The vertical singlet–triplet gap of 4-hydroxybenzaldehyde, by partitioning

4-Hydroxybenzaldehyde, C₇H₆O₂, has the SMILES O=Cc1ccc(O)cc1, whose order numbers its heavy atoms. It is held planar, with these (y, z) in Å: O1 (0.53, 3.41), C2 (−0.37, 2.59), C3 (−0.19, 1.13), C4 (−1.30, 0.27), C5 (−1.14, −1.11), C6 (0.15, −1.65), O7 (0.26, −3.00), C8 (1.27, −0.80), C9 (1.10, 0.57), H on O7 (1.20, −3.25). The other hydrogens lie on the outer bisectors, with C–H = 1.09 Å. Ĥ is the Coulomb Hamiltonian of 8 of its 10 valence π electrons (56 electrons in all are frozen) in 8 orbitals: π₂² π₃² π₄² π₅² of Hartree–Fock (RHF) in 6-31G, and the 4 virtual π combinations closest to the STO-3G space. Its rounded integrals define a finite-basis problem, not the continuum one. Energies are in mEh, with totals counted from E(RHF) = −418.118 Eh. The Fock levels are π₂ −549 (34% on O1), π₃ −484 (23% on O1), π₄ −366 (30% on C8), π₅ −333 (30% on C3), π₆ 146 (23% on C2), π₇ 212 (28% on C9), π₈ 289 (33% on C2) and π₉ 450 (22% on C3). Percentages are uncertified weights of orbitals on atoms and, below, of vectors in excitations i → a of the RHF determinant (only the largest are listed). The active orbitals are then relaxed to minimize the mean energy of the two states below (CASSCF), and keep their names.

Bound G = E(triplet) − E(singlet) between the lowest states of each spin in these orbitals (labels in Cs), from growing sets of perturbatively selected configurations. Bounds are rounded outwards. Widths are taken from the printed bounds; other table entries, intermediate steps and diagnostics use unrounded values.

As an exception, the bounds on G come from the printed bounds on the two energies. The Ritz bound U is rounded up.

Each set starts from the heaviest configuration in its spin's lowest state, as found by an untimed diagonalization. The kept configurations give a Ritz bound U, with residual r. Replacing Ĥ's block among the others by anything smaller gives a lower bound, as a small Schur complement. Two choices are a flat floor q, and a scaled diagonal U + κ(D − U), with D each configuration's mean energy. The best q and κ are found from that whole block, and proved by Cholesky factorizations. For small r, the scaled bound is usually about U − e₂/κ, where e₂ = Σr²/(D − U) is the second-order correction.

The singlet (1764 ¹A′ states) starts from RHF's occupations. Its largest second-order terms are 10.8 (π₄² → π₇²), 9.29 (π₄ π₅ → π₆ π₇) and 6.39 (π₂ π₃ → π₆ π₈). With a residual norm of 271.45 and q = 86, the flat bound is 44.51 − √(41.49² + 271.45²) ≈ −230.1.
kept | ms | U | ‖r‖ | q | flat bound | e₂ | κ | scaled bound | state that limits κ
1 | 1500 | 3.1 | 271 | 86 | −230.1 | 86.9 | 0.16 | −206.3 | 33% π₅ → π₇
7 | 1500 | −24.8 | 247 | 86 | −230.9 | 59.2 | 0.20 | −193.9 | 32% π₅ → π₇
28 | 1800 | −65.1 | 179 | 86 | −213.8 | 27.7 | 0.25 | −164.4 | 30% π₅ → π₇
107 | 1400 | −91.1 | 101 | 94 | −161.1 | 6.28 | 0.30 | −116.4 | 31% π₅ → π₇
313 | 1600 | −97.0 | 59.9 | 196 | −116.1 | 1.94 | 0.45 | −102.0 | 38% π₅ → π₇
798 | 2900 | −99.14 | 20.8 | 404 | −100.20 | 0.208 | 0.54 | −99.57 | 2.7% π₂ π₃² → π₆ π₇ π₉
With 313 kept, the scaled bound is 2.6 under the uncertified −99.386, and the flat one 17. Plain U − e₂ is no bound: with 1 kept it gives −83.8, above that −99.386.

The triplet (2352 ³A′ states) starts from π₅ → π₆. Left outside is a state that is 75% π₄ → π₇, too low for a useful κ. With a residual norm of 266.85 and q = 76, the flat bound is 129.83 − √(53.83² + 266.85²) ≈ −142.4.
kept | ms | U | ‖r‖ | q | flat bound | e₂ | κ | scaled bound | state that limits κ
1 | 2200 | 183.7 | 267 | 76 | −142.4 | – | – | – | 75% π₄ → π₇
7 | 2000 | 136.0 | 260 | 88 | −162.1 | – | – | – | 41% π₅ → π₇
35 | 4000 | 102.5 | 225 | 125 | −133.2 | 52.1 | 0.08 | −103.7 | 66% π₄ → π₆
139 | 3400 | 59.7 | 151 | 180 | −109.8 | 18.3 | 0.22 | −48.9 | 25% π₃ → π₇
400 | 3600 | 42.3 | 92.7 | 303 | −26.8 | 5.48 | 0.37 | 16.2 | 9.1% π₄ π₅ → π₇²
1062 | 6900 | 36.2 | 33.7 | 402 | 31.5 | 0.630 | 0.52 | 34.7 | 3.4% π₂ π₃ π₄ → π₇² π₈
With 400 kept, the scaled bound is 19 under the uncertified 35.429, and the flat one 62. Plain U − e₂ is no bound: with 35 kept it gives 50.4, above that 35.429. Ignoring the signs outside the kept 400, as Gershgorin's discs do, would cut κ from 0.37 to −1.35.

Row by row, with the better lower bound, G lies in [−145.5, 390.0], [−137.3, 329.9], [−38.6, 266.9], [42.2, 176.1], [113.2, 144.3] and [133.84, 135.77]. The last is [3.641, 3.695] eV, with a width of 1.4% of the uncertified |G| = 134.8 mEh. In this space the singlet is lower, as row 4 is the first to show.